Weighted cluster bounds for the Hubbard model on a chain with four-rings, pentagons and five sites per cell at n = 1

Spin-½ electrons move on an infinite one-dimensional lattice with sites A, B, C, D and E in each cell. Each cell's bonds, with the far end's cell offset in brackets, are of four types:
  α: A–B, B–C, A–B(1), C–B(1)
  β: B–D
  γ: D–E
  δ: D–D(1)
Coordination numbers are 2 for A and C, 5 for B, 4 for D, and 1 for E.

  H = −Σ_bonds t T_ij + Σ_sites U d_i,

with T_ij = Σ_σ (c†_iσ c_jσ + h.c.), n_i = n_i↑ + n_i↓ and d_i = n_i↑ n_i↓. Here t = 1 and U = 8. There is n = 1 electron per site, and e is the ground-state energy per site. How well do clusters of 2 to 8 sites, and stars, bound e from below?

Bounds are rounded outwards (lower ones down, upper ones up), and levels are rounded down unless marked “about”. Unless stated otherwise, gaps and percentages come from the printed numbers.

Single bonds. Sharing each site's terms equally among its bonds writes H − μ Σ n_i, with μ = 4, as a sum of two-site operators h.
  α, 4 per cell (1 = A, 2 = B): h = −T_12 + 4 d_1 + 1.6 d_2 − 2 n_1 − 0.8 n_2. With N = 0 to 4 electrons the lowest levels are 0, −1.4 − 0.2√34 ≥ −2.5662, −1.4 − 0.2√149 ≥ −3.8414, −1.4 − 0.2√34 ≥ −2.5662 and 0.
  β, 1 per cell (1 = B, 2 = D): h = −T_12 + 1.6 d_1 + 2 d_2 − 0.8 n_1 − n_2. The levels are 0, −0.9 − 0.1√101 ≥ −1.9050, −0.9 − 0.1√481 ≥ −3.0932, −0.9 − 0.1√101 ≥ −1.9050 and 0.
  γ, 1 per cell (1 = D, 2 = E): h = −T_12 + 2 d_1 + 8 d_2 − n_1 − 4 n_2. The levels are 0, −2.5 − 0.5√13 ≥ −4.3028, −2.5 − 0.5√41 ≥ −5.7016, −2.5 − 0.5√13 ≥ −4.3028 and 0.
  δ, 1 per cell (1 = D, 2 = D): h = −T_12 + 2(d_1 + d_2) − (n_1 + n_2). The levels are 0, −2, −1 − √5 ≥ −3.2361, −2 and 0.
A cell has ⟨Σ n_i⟩ = 5, so e ≥ [4 × (−3.8414) − 3.0932 − 5.7016 − 3.2361 + 4 × 5]/5 = −1.4793.

Stars. Give each site its own terms, with μ = 4, and half of each of its bonds. Its neighbours then enter through a single orbital 2, with hopping ½√(Σt²).
  A and C: Σt² = 2 × 1², so h = −√0.5 T_12 + 8 d_1 − 4 n_1, with lowest level −2 − √6 ≥ −4.4495 at N = 2.
  B: Σt² = 5 × 1², so h = −√1.25 T_12 + 8 d_1 − 4 n_1, with lowest level −5 at N = 2.
  D: Σt² = 4 × 1², so h = −T_12 + 8 d_1 − 4 n_1, with lowest level −2 − 2√2 ≥ −4.8285 at N = 2.
  E: Σt² = 1², so h = −0.5 T_12 + 8 d_1 − 4 n_1, with lowest level −2 − √5 ≥ −4.2361 at N = 2.
So e ≥ [2 × (−4.4495) − 5.0000 − 4.8285 − 4.2361 + 4 × 5]/5 ≥ −0.5928.

Upper bounds come from trial states. Uncorrelated sites, filled at random so as to minimize just the on-site terms, have energy 0. A Hartree–Fock state (local spins up to 0.48, a net spin of 0.10 per site) gives e ≤ −0.3176. Matrix-product states of bond dimension 16, 40 and 100 give e ≤ −0.3617, −0.3758 and −0.3818, the last with Sᶻ = 1/2 per cell. A gap is the distance from a lower bound to −0.3818, relative to the energy 0.3818 gained over the uncorrelated sites.

Anderson's clusters. Averaging a ground state over the lattice's symmetries keeps its energy and gives equivalent terms equal means. The equivalent sites are A ~ C. So if a cluster operator h has the same total coefficient, for each type of term, as one cell of H − μ Σ n_i, then 5e − 5μ = ⟨h⟩, which is at least the lowest level λ of h over all sectors of particle number and Sᶻ. Each bound has its own best μ, and a cluster's means refer to a mixture of the lowest states of h with the right density. Several clusters (I, II, …) may share h, and then their λ add. In equal sharing, each of them counts once for every symmetric copy that it has per cell. The table gives the lower bound on e when each total is shared equally, and when the shares are optimized. Sites are named by position, so B1 is site B of cell 1.
row | sites | shape | bonds | largest sector | equal weights | optimized | gap | seconds
(a) | B0 D0 E0; A0 B0 C0; B0 D0 D1 | path; path; path | 1β 1γ; 2α; 1β 1δ | 9 | −0.9912 | −0.9117 | 139% | 0.2
(b) | D0 E0 D1; A0 B0 D0 | path; path | 1γ 1δ; 1α 1β | 9 | −1.1242 | −1.0426 | 173% | 0.1
(c) | A0 B0 D0 E0; B0 D0 E0 D1 | path; star | 1α 1β 1γ; 1β 1γ 1δ | 36 | −1.2056 | −1.0343 | 171% | 0.2
(d) | B0 D0 E0 D1; A0 B0 C0 B1 | star; 4-ring | 1β 1γ 1δ; 4α | 36 | −0.6667 | −0.6342 | 66% | 0.1
(e) | A0 B0 D0 E0 D1 | tree | 1α 1β 1γ 1δ | 100 | −1.0425 | −1.0281 | 169% | 0.1
(f) | A0 B0 D0 E0 B1 D1 | 5-ring, one dangling site | 2α 2β 1γ 1δ | 400 | −0.6859 | −0.6724 | 76% | 0.6
(g) | A0 D0 B1 D1 E1 D2 | tree | 1α 1β 1γ 2δ | 400 | −1.0098 | −0.9631 | 152% | 0.4
(h) | A0 B0 C0 D0 E0 B1 D1 | 4-ring, two 5-rings, one dangling site | 4α 2β 1γ 1δ | 1225 | −0.5674 | −0.5595 | 47% | 1
(i) | A0 B0 D0 B1 D1 E1 D2 | 5-ring, two dangling sites | 2α 2β 1γ 2δ | 1225 | −0.6687 | −0.6114 | 60% | 2
(j) | A0 B0 C0 D0 E0 B1 D1 E1 | 4-ring, two 5-rings, two dangling sites | 4α 2β 2γ 1δ | 4900 | −0.5530 | −0.5530 | 45% | 2
(k) | A0 B0 C0 D0 B1 D1 E1 D2 | 4-ring, two 5-rings, two dangling sites | 4α 2β 1γ 2δ | 4900 | −0.5407 | −0.4965 | 30% | 9
With equal weights (c), (e), (f), (g) and (i) each lose to some smaller cluster.

Number the sites as listed, from 1. Row (a) has bonds β 12, γ 23 in I, α 12 23 in II and β 12, δ 23 in III. Its optimized weights, at μ = 4, round to
  h on I = −0.34 T_12 − T_23 − 0.1 d_1 + 1.14 d_2 + 8 d_3 + 0.05 n_1 − 0.57 n_2 − 4 n_3.
  h on II = −4(T_12 + T_23)/2 + 16(d_1 + d_3)/2 + 8.23 d_2 − 8(n_1 + n_3)/2 − 4.12 n_2.
  h on III = −0.66 T_12 − T_23 − 0.13 d_1 + 5.4 d_2 + 1.46 d_3 + 0.07 n_1 − 2.7 n_2 − 0.73 n_3.
With 0, 1, 2, … electrons the lowest levels are about 0.00, −4.27, −5.418, −5.417, −5.418, −4.27, 0.00 on I; 0.00, −6.89, −12.07, −14.569, −12.08, −6.89, −0.01 on II; 0.00, −3.23, −4.575, −4.572, −4.567, −3.22, 0.01 on III. The proved minima give e ≥ [−5.4180 − 14.5694 − 4.5752 + 4 × 5]/5 ≥ −0.9126. A separate certificate, not shown, has less rounded coefficients, and its own minima over all particle numbers give −0.9117.

Row (d) has bonds β 12, γ 23, δ 24 in I and α 12 14 23 34 in II. Its optimized weights, at μ = 4, round to
  h on I = −T_12 − T_23 − T_24 + 2.88 d_1 + 8.57 d_2 − 0.57 d_4 + 8 d_3 − 1.44 n_1 − 4.28 n_2 + 0.28 n_4 − 4 n_3.
  h on II = −4(T_12 + T_14 + T_23 + T_34)/4 + 16(d_1 + d_3)/2 + 5.12(d_2 + d_4)/2 − 8(n_1 + n_3)/2 − 2.56(n_2 + n_4)/2.
The levels are about 0.00, −5.41, −9.28, −10.827, −10.830, −10.835, −9.29, −5.42, 0.00 on I; 0.00, −5.06, −9.46, −11.28, −12.341, −11.28, −9.46, −5.06, 0.00 on II. The proved minima give e ≥ [−10.8355 − 12.3412 + 4 × 5]/5 ≥ −0.6354. A separate certificate with less rounded coefficients gives −0.6342.

Row (h) has bonds α 12 16 23 36, β 24 67, γ 45, δ 47. In its certificate, at μ = 3.93, h is the sum over rows of the coefficient times the average of the operators.
operators | equal share | mean at equal shares (uncertified) | optimized coefficient, rounded
T_ij on α bonds, total −4:
  T_12, T_23 | 1/2 | 0.69 | −2.09
  T_16, T_36 | 1/2 | 0.68 | −1.91
T_ij on β bonds, total −1:
  T_24 | 1/2 | 0.23 | −0.67
  T_67 | 1/2 | 0.28 | −0.33
d_i on B, total 8:
  d_2 | 1/2 | 0.05 | 4.74
  d_6 | 1/2 | 0.05 | 3.26
d_i on D, total 8:
  d_4 | 1/2 | 0.09 | 7.88
  d_7 | 1/2 | 0.07 | 0.12
n_i on B, total −3.93:
  n_2 | 1/2 | 1.00 | −2.31
  n_6 | 1/2 | 1.00 | −1.62
n_i on D, total −3.93:
  n_4 | 1/2 | 1.00 | −3.94
  n_7 | 1/2 | 1.00 | 0.01
The terms that leave no choice add −T_45 − T_47 + 16(d_1 + d_3)/2 + 8 d_5 − 7.86(n_1 + n_3)/2 − 3.93 n_5.
The levels are about 0.00, −5.39, −10.46, −14.84, −18.42, −20.60, −22.16, −22.447, −22.06, −20.44, −18.14, −14.44, −9.91, −4.77, 0.70. The proved minimum gives e ≥ [−22.4475 + 3.93 × 5]/5 = −0.5595. Equal weights let ⟨T_67⟩ exceed ⟨T_24⟩ by 0.05, and the optimum brings both to about 0.28.

Reweighting (h) gains 0.0079, or 4.3% of its gap at equal weights. By the unrounded bounds of separate runs, reweighting only d_i gives 7% of that gain, only T_ij gives 2% and only n_i gives under 1%. Reweighting all but d_i gives 2%, all but T_ij gives 68% and all but n_i gives 10%.

The gap 0.1777 of (h) splits among the terms of H by the difference of their uncertified means:
term | coefficient per site | mean in the bound | in the best trial state | part of the gap
T_ij on α bonds | −0.8 | 0.6883 | 0.5034 | 0.148
T_ij on β bonds | −0.2 | 0.2752 | 0.3511 | −0.015
T_ij on γ bonds | −0.2 | 0.5089 | 0.7931 | −0.057
T_ij on δ bonds | −0.2 | 1.2901 | 0.3927 | 0.179
d_i on A and C | 3.2 | 0.0477 | 0.0304 | −0.055
d_i on B | 1.6 | 0.0528 | 0.0640 | 0.018
d_i on D | 1.6 | 0.0871 | 0.0551 | −0.051
d_i on E | 1.6 | 0.0184 | 0.0252 | 0.011

Result: −0.4965 ≤ e ≤ −0.3818, a gap of 30%. The lower bound comes from row (k), by a separate certificate that is not shown. The best mean-field energy found, −0.3176, is too high by 0.0642 to 0.1789.